A one-dimensional mixture of four Bose gases with contact repulsion

Spinless particles fill an infinite line, with ħ = 1, total density 1 and pair potentials λc δ(x − x′). We bound the ground-state energy per particle, E, at λ = 0.05, 0.1, 0.5 and 2.

Species | Density | Mass | c with A | c with B | c with C | c with D
A (boson) | 0.4 | 1 | 6 | 3 | 0 | 5
B (boson) | 0.4 | 2 | 3 | 5 | 6 | 1
C (boson) | 0.1 | 1 | 0 | 6 | 4 | 5
D (boson) | 0.1 | 0.5 | 5 | 1 | 5 | 8

Bounds on E and e(γ) are rounded outwards (lower ones down, upper ones up). Gaps come from the printed numbers.

A Lieb–Liniger gas of density n, inverse mass μ and coupling g has the energy density μn³e(γ)/2, with γ = g/(μn). Here e rises from γ at weak coupling to π²/3, and is enclosed from its integral equation, at the unrounded γ. The lowest state of any symmetry is bosonic, so this is a lower bound for any set of species that share μ and g. Split H into such pieces, where the μ's of those that hold a species add to at most its 1/mass, and the g's of those that hold a pair to at most its λc. The pieces' energies add to a lower bound.

λ | Piece | n | μ | g | γ | e(γ) ≥ | Energy
0.05 | ABD | 0.9 | 0.13 | 0.05 | 0.427 | 0.3205 | 0.01519
0.05 | AB | 0.8 | 0.23 | 0.1 | 0.543 | 0.3923 | 0.02310
0.05 | AD | 0.5 | 0.64 | 0.15 | 0.469 | 0.3466 | 0.01386
0.05 | BC | 0.5 | 0.14 | 0.1 | 1.43 | 0.8327 | 0.00729
0.05 | CD | 0.2 | 0.86 | 0.1 | 0.581 | 0.4148 | 0.00143
0.05 | D | 0.1 | 0.37 | 0.1 | 2.70 | 1.270 | 0.00023
So E ≥ 0.0611. Unused coupling: AD 0.05, BC 0.2, CD 0.15.
0.1 | ABD | 0.9 | 0.13 | 0.1 | 0.855 | 0.5658 | 0.02681
0.1 | AB | 0.8 | 0.23 | 0.2 | 1.09 | 0.6809 | 0.04009
0.1 | AD | 0.5 | 0.638 | 0.3 | 0.940 | 0.6096 | 0.02431
0.1 | BC | 0.5 | 0.138 | 0.2 | 2.90 | 1.325 | 0.01143
0.1 | CD | 0.2 | 0.862 | 0.2 | 1.16 | 0.7151 | 0.00247
0.1 | D | 0.1 | 0.37 | 0.2 | 5.41 | 1.833 | 0.00034
So E ≥ 0.1054. Unused coupling: AD 0.1, BC 0.4, CD 0.3.
0.5 | ABD | 0.9 | 0.18 | 0.5 | 3.09 | 1.374 | 0.0901
0.5 | AB | 0.8 | 0.29 | 1 | 4.31 | 1.646 | 0.1222
0.5 | AD | 0.5 | 0.529 | 1.5 | 5.67 | 1.872 | 0.0619
0.5 | BC | 0.5 | 0.0293 | 0.43 | 29.4 | 2.885 | 0.0053
0.5 | CD | 0.2 | 0.9707 | 1.57 | 8.09 | 2.154 | 0.0084
0.5 | B | 0.4 | 0.0007 | 0.57 | 2040 | 3.283 | 0.0001
0.5 | D | 0.1 | 0.3203 | 0.43 | 13.4 | 2.505 | 0.0004
So E ≥ 0.288. Unused coupling: AD 0.5, BC 2.57, CD 0.93.
2 | ABD | 0.9 | 0.24 | 2 | 9.26 | 2.255 | 0.1973
2 | AB | 0.8 | 0.257 | 4 | 19.5 | 2.710 | 0.1783
2 | AD | 0.5 | 0.5 | 6 | 24.0 | 2.806 | 0.0877
2 | CD | 0.2 | 1 | 7.6 | 38.0 | 2.970 | 0.0119
2 | B | 0.4 | 0.003 | 4 | 3330 | 3.285 | 0.0003
2 | D | 0.1 | 0.26 | 0.4 | 15.4 | 2.586 | 0.0003
So E ≥ 0.475. Unused coupling: AD 2, BC 12, CC 0.4, CD 2.4.

From above, a group of species shares one Lieb–Liniger wavefunction, with μ averaged over its particles and g over its pairs. Groups that overlap are independent, and add the mean field λc n n′ for each two of their species. Separate domains divide the line; n is then the density inside one, and its energy is weighted by its share.

λ | Group | Domain (share) | n | μ | g | γ | e(γ) ≤ | Energy
0.05 | A | 1 (0.51) | 40/51 | 1 | 0.3 | 0.383 | 0.2916 | 0.03588
0.05 | C | 1 (0.51) | 10/51 | 1 | 0.2 | 1.02 | 0.6490 | 0.00125
0.05 | B | 2 (0.49) | 40/49 | 0.5 | 0.25 | 0.613 | 0.4331 | 0.02886
0.05 | D | 2 (0.49) | 10/49 | 2 | 0.4 | 0.980 | 0.6294 | 0.00262
Mean field adds 0.00408, so E ≤ 0.0727.
0.1 | A | 1 (0.51) | 40/51 | 1 | 0.6 | 0.765 | 0.5184 | 0.06378
0.1 | C | 1 (0.51) | 10/51 | 1 | 0.4 | 2.04 | 1.065 | 0.00205
0.1 | B | 2 (0.49) | 40/49 | 0.5 | 0.5 | 1.23 | 0.7447 | 0.04963
0.1 | D | 2 (0.49) | 10/49 | 2 | 0.8 | 1.96 | 1.037 | 0.00432
Mean field adds 0.00816, so E ≤ 0.1280.
0.5 | A | 1 (0.52) | 10/13 | 1 | 3 | 3.90 | 1.564 | 0.1851
0.5 | C | 1 (0.52) | 5/26 | 1 | 2 | 10.4 | 2.339 | 0.0043
0.5 | B | 2 (0.48) | 5/6 | 0.5 | 2.5 | 6.00 | 1.919 | 0.1333
0.5 | D | 2 (0.48) | 5/24 | 2 | 4 | 9.60 | 2.282 | 0.0099
Mean field adds 0.0417, so E ≤ 0.375.
2 | A | 1 (0.51) | 40/51 | 1 | 12 | 15.3 | 2.584 | 0.3179
2 | C | 1 (0.51) | 10/51 | 1 | 8 | 40.8 | 2.991 | 0.0057
2 | B | 2 (0.49) | 40/49 | 0.5 | 10 | 24.5 | 2.816 | 0.1877
2 | D | 2 (0.49) | 10/49 | 2 | 16 | 39.2 | 2.980 | 0.0124
Mean field adds 0.1633, so E ≤ 0.687.

Method | λ = 0.05 | λ = 0.1 | λ = 0.5 | λ = 2
E ≥, pieces of one species (0.03 s per λ) | 0.0299 | 0.0493 | 0.110 | 0.145
E ≥, pieces of up to two species (0.08 s) | 0.0581 | 0.1001 | 0.267 | 0.429
E ≥, pieces of up to three species (0.1 s) | 0.0611 | 0.1054 | 0.288 | 0.475
E ≥, pieces of up to four species (0.1 s) | 0.0611 | 0.1054 | 0.288 | 0.475
E ≤, all independent | 0.0805 | 0.1504 | 0.616 | 2.166
E ≤, one group | 0.0797 | 0.1460 | 0.499 | 0.994
E ≤, all apart | 0.1075 | 0.1924 | 0.594 | 1.041
E ≤, best grouping | 0.0727 | 0.1280 | 0.375 | 0.687
best gap/upper bound | 16% | 18% | 23% | 31%